The Ising ferromagnet in a field on a three-dimensional net with coordination 3, 5 and 6, from its Lee–Yang zeros

The infinite net has sites A to E in each cell (r₁,r₂,r₃). The bonds are A–A(1,0,0), A–C, A–C(0,0,−1), A–D, A–D(0,0,−1), B–B(1,0,0), B–C, B–E, B–E(0,0,−1), D–E(0,−1,0), E–E(1,0,0) and their translates, where a bare letter means cell 0. Relative to all spins up, each bond of unlike spins has weight u = e^(−2βJ) = 3/5, and each down spin z = e^(−2βh) = 1/2. Bound p = lim (ln Z)/N per site.

Bounds, including that on the zeros' angle, are rounded outwards (lower ones down, upper ones up). Gaps come from the printed numbers.

By Lee and Yang all zeros lie at z = e^(iθ), so p is the mean of g(x) = ½ ln(1/4 + (1/2)x) over x = 2 − 2cos θ in [0, 4], and g's derivatives alternate in sign. The cluster expansion p = Σ bₖzᵏ gives cₖ = ⟨cos kθ⟩ = −k bₖ, and then ⟨x⟩ = 2 − 2c₁, ⟨x²⟩ = 6 − 8c₁ + 2c₂, and so on.

A cell has two sites of coordination 3, two sites of coordination 5 and one site of coordination 6, eleven bonds, no triangles and three four-rings. Expanding the density of down spins on Weitz's tree of self-avoiding walks gives, per cell of five sites:
5b₁ = 2u³ + 2u⁵ + u⁶, so c₁ ≈ −0.1268
5b₂ = u⁶ + 4u⁷ + 2u⁸ − 4u⁹ − 4u¹⁰ − (3/2)u¹², so c₂ ≈ −0.04978
5b₃ = 6u⁸ + (20/3)u⁹ − 12u¹⁰ + 6u¹¹ + 2u¹² − 46u¹³ + 5u¹⁴ + (104/3)u¹⁵ − 4u¹⁶ + (10/3)u¹⁸, so c₃ ≈ −0.04852
5b₄ = 4u⁹ + 5u¹⁰ − 12u¹¹ + (109/2)u¹² + 12u¹³ − 196u¹⁴ + 111u¹⁶ − 52u¹⁷ + 144u¹⁸ + 100u¹⁹ − 126u²⁰ − 52u²¹ + 15u²² − (35/4)u²⁴, so c₄ ≈ −0.03629
5b₅ = u¹⁰ + 4u¹¹ − 4u¹² + 100u¹³ + 50u¹⁴ − (1788/5)u¹⁵ − 16u¹⁶ + 182u¹⁷ − 641u¹⁸ + 184u¹⁹ + 1594u²⁰ + 450u²¹ − 1389u²² − 852u²³ + 342u²⁴ + (462/5)u²⁵ + 94u²⁶ + 198u²⁷ − 56u²⁸ + (126/5)u³⁰, so c₅ ≈ −0.03126
The next cₖ are about −0.0273, −0.0233, −0.0215, −0.0191.

For k = 0, 1, …, the moments mₖ = ⟨xᵏ⟩ begin 1, 176068/78125, then about 6.91511, 23.3047, 82.1214, 297.026. The means of (4 − x)xᵏ begin 136432/78125, then about 2.09957, 4.35576, 11.0973, 31.4593. These means, and the rules and series below, use the unrounded cₖ.

A Gauss, Radau or Lobatto rule replaces the spectrum by a few weighted nodes with the same moments up to order K, fixing none, one or both ends of x's range as nodes. The others are the roots of a polynomial that is orthogonal under the weight which vanishes at those ends. The rule integrates a Hermite interpolant of g, whose remainder has one sign, so rules with a node at 0 give lower bounds and the others upper bounds.
K = 1: Lobatto gives 0.4366 g(0) + 0.5634 g(4) ≈ −0.303 + 0.228, so p ≥ −0.075.
   Gauss gives g(2.254), so p ≤ 0.160.
K = 2: Radau gives 0.2655 g(0) + 0.7345 g(3.068) ≈ −0.1840 + 0.2126, so p ≥ 0.028.
   Radau gives 0.62420 g(1.2023) + 0.3758 g(4) ≈ −0.0503 + 0.1524, so p ≤ 0.103.
K = 3: Lobatto gives 0.1836 g(0) + 0.5256 g(2.075) + 0.2908 g(4) ≈ −0.127 + 0.066 + 0.118, so p ≥ 0.057.
   Gauss, from the roots of x² − 4.205x + 2.561, gives 0.4445 g(0.7389) + 0.5555 g(3.466) ≈ −0.106 + 0.190, so p ≤ 0.084.
K = 4: Radau, from the roots of x² − 5.08687x + 5.26768, gives 0.13643 g(0) + 0.4057 g(1.447) + 0.45789 g(3.6395) ≈ −0.0946 − 0.0054 + 0.1665, so p ≥ 0.066.
   Radau, from the roots of x² − 3.19985x + 1.35286, gives 0.339906 g(0.501335) + 0.42806 g(2.6985) + 0.232037 g(4) ≈ −0.117576 + 0.100495 + 0.094083, so p ≤ 0.078.

Gaps are relative to the last row's midpoint, p ≈ 0.0725.
K | p ≥ | p ≤ | gap/p
5 | 0.0701 | 0.0744 | 5.9%
6 | 0.0715 | 0.0734 | 2.6%
7 | 0.07209 | 0.07289 | 1.1%
8 | 0.07234 | 0.07270 | 0.50%
9 | 0.07245 | 0.07261 | 0.22%
These rules and 9 exact moments took 2 s. Up to K = 1 the lower rules don't beat the trivial p ≥ 0. The cluster expansion begins with about 0.06342 + 0.006223 + 0.002022 + 0.0005670 ≈ 0.07223. Over a range of z, until the bounds grow wide, K = 8 gives:
z | p ≥ | p ≤
1/10 | 0.012949 | 0.012950
1/4 | 0.033559 | 0.033561
1/2 | 0.07234 | 0.07270
3/4 | 0.115 | 0.127

The magnetization is M = ⟨(3/4)/(1/4 + (1/2)x)⟩. That function's derivatives have the opposite signs, so the K = 9 rules swap sides and give 0.8268 ≤ M ≤ 0.8299. The lowest node of the upper rule for p, x = 0.150, proves that zeros come within 0.390 radians of z = 1.